Two-dimensional H in a strip of width 3.3 and in an electric field of 0.25, odd in x: a moment bootstrap for the energy, and which identities to add

An electron moves in the xz plane at distance r from a nucleus of charge 1 fixed at the origin. An electric field of 0.25 is parallel to z. A hard wall confines it to −0.3 ≤ z ≤ 3. E is the lowest level that is odd in x. In atomic units
  H = −∇²/2 + V, with V = z/4 − 1/r.
A large variational calculation gives E ≈ 0.513773 (computed). The task is to prove a lower bound without a basis set.

The configurations are |z| ≤ r with −0.3 ≤ z ≤ 3. The lowest state is unique and has no nodes beyond those that its symmetry forces, so it is χ times a function of r and z, where χ = x. As ∇²χ = 0, ∇²(χf) = χΔf, where Δf = ∇²f + 2∇χ·∇f/χ. Then
  |∇r|² = 1, |∇z|² = 1, ∇r·∇z = z/r, Δr = 3/r, Δz = 0.

Let ψ be the lowest state, ⟨X⟩ the mean of X with weight |ψ|², and g = ∇ ln(ψ/χ). For any function f, ⟨f(H − E)⟩ = 0, which after integrating by parts reads
  ⟨f|g|²/2 + f(V − E) − Δf/4⟩ = 0.
For any vector field Y, integrating by parts gives
  ⟨Y·g + div Y/2⟩ = 0,
where div includes the weight |χ|², so that div(h∇v) = ∇h·∇v + hΔv. Here Y and ∇f must stay bounded near the charges, have no jumps, and grow at most like a power, so that no boundary term is left. The bootstrap keeps a few of these identities, forgets that they come from a wave function, and allows any probability distribution of the configuration and of g that satisfies them. The bound is the lowest energy of any allowed distribution. An identity that this distribution already satisfies can't improve it alone. One that it violates may not either, if other distributions tie with it. To prove a bound, add the identities with multipliers, so that f and Y become sums. Completing the square in g gives
  ⟨f(V − E) − Δf/4 + div Y/2 − |Y|²/(2f)⟩ ≤ 0, provided that f ≥ 0.
So if the function in these brackets is nowhere negative with E₀ in place of E, then (E − E₀)⟨f⟩ ≥ 0, and E ≥ E₀. “Proved” means that this was verified rigorously for all configurations by Bernstein subdivision. Proved bounds are rounded down, and the gaps and their percentages come from the bounds and E as printed. Limits are for ε → 0⁺, and a vanishing probability can still add to a mean that is large there. The distributions are rounded, so they meet even the kept identities only to within about 3% of their terms.

Each round scans a list of 28 simple identities for single additions, taking each f with its matching Y. It also looks for groups, by adding all the identities up to some degree and, if they gain, dropping the least useful in turn. It sets aside additions that gain too little, are numerically doubtful, or would bring more than 6 new identities or 17 in all. Of the rest it keeps the one with the largest estimate of ln(old gap/new gap)/(n + 1), even if another has a better bound. Here n is the number of identities added, and the gap is to the computed E. Any other additions shown are picked afterwards, and only if their bounds are worse and don't nearly tie. The tests on the distributions also come afterwards, and play no part in the choice.

Start with (1) and (2):
  (1) f = 1: ⟨|g|²⟩/2 + ⟨z⟩/4 − ⟨1/r⟩ − E = 0.
  (2) Y = ∇r: ⟨∇r·g⟩ + 3⟨1/r⟩/2 = 0.
With f = 1 and Y = 0.67∇r, E ≥ −0.3 is proved, which leaves a gap of 0.81 to the computed E.
The allowed distribution with the lowest energy is about this one (computed), which no wave function has:
  probability 0.919 at r = 5.3, z = −0.3 (at the wall, at 93° to +z), with g = −0.67∇r
  probability 0.081 at r = 0.3, z = −0.3 (at the wall, along −z), with g = −0.67∇r

Round 1. Some of the candidate identities, tested on this distribution with E = −0.3:
  (3) f = z: ⟨z|g|²⟩/2 + ⟨z²⟩/4 − ⟨z/r⟩ − E⟨z⟩ = 0.
    Here the left side is −0.067 + 0.023 + 0.133 − 0.090 ≈ −0.001.
  (4) Y = z∇r: ⟨z∇r·g⟩ + 2⟨z/r⟩ = 0.
    Here the left side is 0.201 − 0.266 ≈ −0.065.
  (5) Y = z∇z: ⟨z∇z·g⟩ + 1/2 = 0.
    Here the left side is −0.027 + 0.500 ≈ 0.473.
  (6) f = r: ⟨r|g|²⟩/2 − 3⟨1/r⟩/4 − 1 + ⟨rz⟩/4 − E⟨r⟩ = 0.
    Here the left side is 1.10 − 0.33 − 1.00 − 0.37 + 1.47 ≈ 0.87.
  (7) Y = r∇r: ⟨r∇r·g⟩ + 2 = 0.
    Here the left side is −3.28 + 2.00 ≈ −1.28.
Adding identities to those kept so far would give (computed):
  (5): E ≥ −0.18
  (3), (4) and (5): E ≥ 0.11
  (6) and (7): no gain (meaning under about 1% of what is left to gain)
Keep (3), (4) and (5). Leaving one of them out would give, for example (computed):
  (3) and (4) alone: E ≥ −0.29
  (3) and (5) alone: E ≥ −0.12
With f = 1 + 2.3z and Y = (0.8 + 1.3z)∇r + z∇z, E ≥ 0.09 is proved, which leaves a gap of 0.42.
The allowed distribution with the lowest energy is about this one (computed), which no wave function has:
  probability 0.56 at r = 1/ε + 0.45, z = 0.45 (far away, at 90° to +z), with g = −0.681∇r − 0.221∇z
  probability 0.34 at r = 1.15, z = 1.15 (along +z), with g = −0.63∇r − 0.316∇z
  probability 0.1 at r = 0.3, z = −0.3 (at the wall, along −z), with g = −1.32∇r + 0.968∇z

Round 2. Some of the candidate identities, tested on this distribution with E = 0.09:
  (8) Y = z²∇z: ⟨z²∇z·g⟩ + ⟨z⟩ = 0.
    Here the left side is −0.430 + 0.613 ≈ 0.183.
  (9) Y = ∇z: ⟨∇z·g⟩ = 0.
    Here the left side is −0.217.
  (10) f = z²: ⟨z²|g|²⟩/2 − 1/2 − ⟨z²/r⟩ + ⟨z³⟩/4 − E⟨z²⟩ = 0.
    Here the left side is 0.254 − 0.500 − 0.421 + 0.141 − 0.051 ≈ −0.577.
  (11) f = r²: ⟨r²|g|²⟩/2 − 2 − ⟨r⟩ + ⟨r²z⟩/4 − E⟨r²⟩ = 0.
    Here the left side tends to +∞.
  (12) Y = r²∇r: ⟨r²∇r·g⟩ + 5⟨r⟩/2 = 0.
    Here the left side tends to −∞.
Adding identities to those kept so far would give (computed):
  (8): E ≥ 0.11
  (9): no gain
  (10): E ≥ 0.19
  (11) and (12): no gain
Keep (10). With f = 1 + 2.75z − 0.5z² and Y = (0.7 + 1.3z)∇r + 0.68z∇z, E ≥ 0.18 is proved, which leaves a gap of 0.33.
One more round was tried, but did not end in a better proved bound.

With 6 identities, the gap is 41% of the first one.